Density-matrix bounds for phosphine borane (H₃BPH₃) as its P–H bonds stretch, (6e, 6o)

The model geometry is C3v, with these bond lengths in Å: B–P 1.93; B–H1, B–H2, B–H3 1.22; P–H4, P–H5, P–H6 1.41. Angles: H1–B–P 104°, H4–P–B 118°. Dihedrals: H1–B–P–H4 −60°, H2–B–P–H4 180°. From there P–H4, P–H5 and P–H6 are set to r = 1.2, 1.41, 1.7, 2, 2.4, 2.8 and 3.5 Å, the pieces moving rigidly. At each point H is the Coulomb Hamiltonian of 6 electrons in the 6 natural orbitals of a ¹A′ CASSCF/def2-SVP solution, with 10 inner orbitals (8 a′, 2 a″) kept full. This finite model is defined by its integrals in double precision, and its lower bounds say nothing about the continuum.

Orbitals at 1.41 Å (Cs labels; main atomic weights):
1 (a′): σ(P–H); H4/H5/H6 1s 42%, P 3p 29%
2 (a′): σ(P–H6); P 3p 44%, H6 1s 36%
3 (a″): σ(P–H4, P–H5); H4/H5 1s 54%, P 3p 44%
4 (a′): σ*(P–H); H4/H5/H6 1s 54%, P 3s 27%
5 (a′): σ*(P–H6); P 3p 47%, H6 1s 30%
6 (a″): σ*(P–H4, P–H5); P 3p 47%, H4/H5 1s 45%

E(r) is H's lowest singlet eigenvalue, in millihartree (mEh) from −368.752 hartree. The correlation energy will mean its depth below the restricted Hartree–Fock solution of H that is reached from Φ, the closed-shell determinant of these orbitals with most weight in that state. How do the lower bounds hold up along this path, and do MP2 or coupled cluster fall below them?

Energy bounds are rounded outwards (lower ones down, upper ones up), and MP2, CCSD and CCSD(T) energies towards E. The bounds' gaps, and the percentages that follow, come from the printed numbers.

⟨H⟩ is linear in the one- and two-electron density matrices (the moments), so its minimum under conditions that every state obeys is a lower bound, here certified in interval arithmetic. The minimizing moments are called the optimum. With annihilators a, occupations n = a†a and their total N, ⟨B†B⟩ ≥ 0 for any linear combination B of monomials aa (D), a†a† (Q) or a†a (G). For aaa (T1) or a†aa (T2), the three-electron terms cancel in ⟨B†B + BB†⟩ ≥ 0. The moments are spin-invariant, and obey the sum rules ⟨X(N − 6)⟩ = ⟨XS_z⟩ = 0 for X = 1 or a†a.

Full CI gives the trial state Ψ (¹A′), which is numerically exact, so the gaps below are the lower bounds' own slack.
r | natural occupations | weight of Φ | correlation energy | E ≤
1.2 Å | 1.99 1.99 1.99 0.01 0.01 0.01 | 0.98 | 33.2 | 44.435
1.41 Å | 1.98 1.98 1.98 0.02 0.02 0.02 | 0.97 | 44.9 | −44.475
1.7 Å | 1.96 1.95 1.95 0.06 0.04 0.04 | 0.93 | 68.5 | 13.113
2 Å | 1.92 1.89 1.89 0.13 0.09 0.09 | 0.85 | 104 | 122.403
2.4 Å | 1.80 1.71 1.71 0.33 0.23 0.23 | 0.66 | 174 | 238.587
2.8 Å | 1.57 1.46 1.46 0.59 0.46 0.46 | 0.41 | 266 | 298.148
3.5 Å | 1.16 1.16 1.14 0.87 0.84 0.84 | 0.13 | 407 | 323.420

Lower bounds, with each gap as a share of the correlation energy:
r | DQ | DQG | DQG+T1 | DQG+T1+T2
1.2 Å | 13.1 (94%) | 40.50 (12%) | 44.159 (0.83%) | 44.424 (0.033%)
1.41 Å | −90.7 (103%) | −47.22 (6.1%) | −44.702 (0.51%) | −44.484 (0.020%)
1.7 Å | −69.5 (121%) | 9.94 (4.6%) | 12.650 (0.68%) | 13.082 (0.045%)
2 Å | −15.7 (133%) | 117.91 (4.3%) | 121.462 (0.90%) | 122.302 (0.097%)
2.4 Å | −44 (162%) | 231.28 (4.2%) | 236.849 (1.0%) | 238.324 (0.15%)
2.8 Å | −116 (156%) | 289.43 (3.3%) | 296.236 (0.72%) | 297.728 (0.16%)
3.5 Å | −200 (129%) | 320.53 (0.71%) | 323.151 (0.066%) | 323.353 (0.016%)
mean seconds | 0.07 | 0.1 | 0.2 | 1

Next is the DQG optimum, uncertified. An eigenvalue is the least value of a condition's mean square over B with coefficients of norm 1 (– if above −10⁻⁵).
r | DQG gap | largest difference from Ψ's occupations | T1 eigenvalue | T2 eigenvalue | gap closed by T1
1.2 Å | 3.935 | 0.0028 | −0.0022 | −0.0031 | 93%
1.41 Å | 2.745 | 0.0028 | −0.0029 | −0.0043 | 92%
1.7 Å | 3.173 | 0.0046 | −0.0069 | −0.010 | 85%
2 Å | 4.493 | 0.0081 | −0.017 | −0.026 | 79%
2.4 Å | 7.307 | 0.019 | −0.039 | −0.065 | 76%
2.8 Å | 8.718 | 0.039 | −0.066 | −0.11 | 78%
3.5 Å | 2.89 | 0.057 | −0.085 | −0.15 | 91%

At 1.41 Å, Ψ has the leading weights |222000⟩ 0.970, |112110⟩ 0.0044, |121101⟩ 0.0044 (digits are occupations of that point's natural orbitals, in order). The DQG optimum violates T2, for example on orbitals 4 [σ*(P–H)], 5 [σ*(P–H6)] and 6 [σ*(P–H4, P–H5)]. Take B₁ = a†₅↓a₆↑a₄↑ and B₂ = a†₄↓a₆↑a₅↑ (braces are anticommutators).
rounded mean of | Ψ | DQG
{B₁†, B₁} = n₄↑(1−n₅↓)n₆↑ + (1−n₄↑)n₅↓(1−n₆↑) = n₅↓ − n₄↑n₅↓ + n₄↑n₆↑ − n₅↓n₆↑ | 0.0048 | 0.0051
{B₂†, B₂} = (1−n₄↓)n₅↑n₆↑ + n₄↓(1−n₅↑)(1−n₆↑) | 0.0049 | 0.0029
{B₁†, B₂} = −[n₆↑ + (1−n₆↑)]a†₄↑a†₄↓a₅↓a₅↑ = −a†₄↑a†₄↓a₅↓a₅↑ | −0.0039 | −0.0047
In the last column the cross term's size exceeds the Cauchy–Schwarz limit √(0.0051×0.0029) = 0.0038. For B = B₁ + B₂, ⟨B†B + BB†⟩ = 0.0051 + 0.0029 − 2×0.0047 = −0.0014, against 0.0019 in Ψ. Alone, this 2×2 block gives E ≥ −47.19, closing 1.1% of the gap.

That optimum also violates T1, for example on orbitals 2 [σ(P–H6)], 4 [σ*(P–H)] and 5 [σ*(P–H6)]. Take B₁ = a₄↓a₄↑a₂↑ and B₂ = a₅↓a₅↑a₂↑.
rounded mean of | Ψ | DQG
{B₁†, B₁} = n₂↑n₄↑n₄↓ + (1−n₂↑)(1−n₄↑)(1−n₄↓) = 1 − n₂↑ − n₄↑ − n₄↓ + n₂↑n₄↑ + n₂↑n₄↓ + n₄↑n₄↓ | 0.0086 | 0.0070
{B₂†, B₂} = n₂↑n₅↑n₅↓ + (1−n₂↑)(1−n₅↑)(1−n₅↓) | 0.0038 | 0.0023
{B₁†, B₂} = [n₂↑ + (1−n₂↑)]a†₄↑a†₄↓a₅↓a₅↑ = a†₄↑a†₄↓a₅↓a₅↑ | 0.0039 | 0.0047
In the last column the cross term's size exceeds the Cauchy–Schwarz limit √(0.0070×0.0023) = 0.0040. For B = B₁ − 2B₂, ⟨B†B + BB†⟩ = 0.0070 + 4×0.0023 − 4×0.0047 = −0.0026, against 0.0082 in Ψ. Alone, this 2×2 block gains next to nothing.

At 2.8 Å, where the DQG gap is largest in mEh, Ψ has the leading weights |222000⟩ 0.409, |112110⟩ 0.077, |121101⟩ 0.077. The DQG optimum violates T2, for example on orbitals 4 [σ*(P–H)], 5 [σ*(P–H6)] and 6 [σ*(P–H4, P–H5)]. Take B₁ = a†₅↓a₅↑a₄↑ and B₂ = a†₆↓a₆↑a₄↑.
rounded mean of | Ψ | DQG
{B₁†, B₁} = n₄↑n₅↑(1−n₅↓) + (1−n₄↑)(1−n₅↑)n₅↓ = n₅↓ + n₄↑n₅↑ − n₄↑n₅↓ − n₅↑n₅↓ | 0.039 | 0.017
{B₂†, B₂} = n₄↑n₆↑(1−n₆↓) + (1−n₄↑)(1−n₆↑)n₆↓ | 0.039 | 0.017
{B₁†, B₂} = [n₄↑ + (1−n₄↑)]a†₅↑a†₆↓a₆↑a₅↓ = a†₅↑a†₆↓a₆↑a₅↓ | −0.030 | −0.030
In the last column the cross term's size exceeds the Cauchy–Schwarz limit √(0.017×0.017) = 0.017. For B = B₁ + B₂, ⟨B†B + BB†⟩ = 0.017 + 0.017 − 2×0.030 = −0.026, against 0.018 in Ψ. Alone, this 2×2 block gives E ≥ 289.66, closing 2.6% of the gap.

That optimum also violates T1, for example on orbitals 2 [σ(P–H6)], 4 [σ*(P–H)] and 5 [σ*(P–H6)]. Take B₁ = a₅↑a₄↓a₄↑ and B₂ = a₅↑a₂↓a₂↑.
rounded mean of | Ψ | DQG
{B₁†, B₁} = n₄↑n₄↓n₅↑ + (1−n₄↑)(1−n₄↓)(1−n₅↑) = 1 − n₄↑ − n₄↓ − n₅↑ + n₄↑n₄↓ + n₄↑n₅↑ + n₄↓n₅↑ | 0.530 | 0.525
{B₂†, B₂} = n₂↑n₂↓n₅↑ + (1−n₂↑)(1−n₂↓)(1−n₅↑) | 0.051 | 0.000
{B₁†, B₂} = [n₅↑ + (1−n₅↑)]a†₄↑a†₄↓a₂↓a₂↑ = a†₄↑a†₄↓a₂↓a₂↑ | −0.127 | −0.112
In the last column B₂ has a mean square of about zero, which by Cauchy–Schwarz leaves no room for such a cross term. For B = B₁ + 3B₂, ⟨B†B + BB†⟩ = 0.525 + 9×0.000 − 6×0.112 = −0.147, against 0.227 in Ψ. Alone, this 2×2 block gives E ≥ 289.53, closing 1.1% of the gap.

At 3.5 Å, Ψ has the leading weights |222000⟩ 0.131, |121110⟩ 0.098, |211101⟩ 0.098. The DQG optimum violates T2, for example on orbitals 1 [σ(P–H6)], 4 [σ*(P–H)], 5 [σ*(P–H6)] and 6 [σ*(P–H4, P–H5)]. Take B₁ = a†₅↓a₄↑a₁↓, B₂ = a†₆↓a₆↑a₁↓ and B₃ = a†₄↓a₅↑a₁↓.
rounded mean of | Ψ | DQG
{B₁†, B₁} = n₁↓n₄↑(1−n₅↓) + (1−n₁↓)(1−n₄↑)n₅↓ = n₅↓ + n₁↓n₄↑ − n₁↓n₅↓ − n₄↑n₅↓ | 0.359 | 0.324
{B₂†, B₂} = n₁↓n₆↑(1−n₆↓) + (1−n₁↓)(1−n₆↑)n₆↓ | 0.206 | 0.115
{B₃†, B₃} = n₁↓(1−n₄↓)n₅↑ + (1−n₁↓)n₄↓(1−n₅↑) | 0.049 | 0.016
{B₁†, B₂} = [n₁↓ + (1−n₁↓)]a†₄↑a†₆↓a₆↑a₅↓ = a†₄↑a†₆↓a₆↑a₅↓ | −0.009 | −0.056
{B₁†, B₃} = −[n₁↓ + (1−n₁↓)]a†₄↑a†₄↓a₅↓a₅↑ = −a†₄↑a†₄↓a₅↓a₅↑ | −0.016 | −0.077
{B₂†, B₃} = [n₁↓ + (1−n₁↓)]a†₄↓a†₆↑a₆↓a₅↑ = a†₄↓a†₆↑a₆↓a₅↑ | −0.009 | −0.056
For B = B₁ + B₂ + 2B₃, the last column gives ⟨B†B + BB†⟩ = 0.324 + 0.115 + 4×0.016 − 2×0.056 − 4×0.077 − 4×0.056 = −0.141, against 0.643 in Ψ. Alone, this 3×3 block, the better of two tried, gives E ≥ 320.66, closing 4.5% of the gap.

MP2, CCSD (iterated from the CISD amplitudes) and CCSD(T) are floating-point values for the same H, on the restricted Hartree–Fock solution that Φ relaxes to. A value below a lower bound is marked with the first rung that shows it. A – means that the method was not run, the reference being too poor, or did not converge. Unmarked values lie above E.
r | HOMO–LUMO gap (hartree) | MP2 | CCSD | CCSD(T)
1.2 Å | 1.25 | 54.4 | 44.482 | 44.448
1.41 Å | 1.07 | −29.2 | −44.422 | −44.455
1.7 Å | 0.74 | 39.7 | 13.34 | 13.216
2 Å | 0.52 | 167.5 | 123.40 | 122.84
2.4 Å | 0.35 | 321.4 | 243.5 | 240.03
2.8 Å | 0.24 | 428.5 | 313.5 | 295.8 < DQG+T1
3.5 Å | 0.13 | 495.3 | – | –
CCSD(T) is below this H's exact energy at 2.8 Å, by at least 297.728 − 295.8 = 1.928 mEh (0.72% of the correlation energy).

One point's lower bound and another's upper bound enclose E(3.5 Å) − E(1.41 Å), which the trial energies put at 367.895.
conditions | at least | at most | width over that
DQG | 320.53 − (−44.475) = 365.005 | 323.420 − (−47.22) = 370.64 | 1.5%
DQG+T1 | 323.151 − (−44.475) = 367.626 | 323.420 − (−44.702) = 368.122 | 0.13%
DQG+T1+T2 | 323.353 − (−44.475) = 367.828 | 323.420 − (−44.484) = 367.904 | 0.021%
DQG proves that 1.41 Å is the lowest of these points in this orbital space, whereas DQ cannot rule out 1.7 Å, 2.8 Å or 3.5 Å.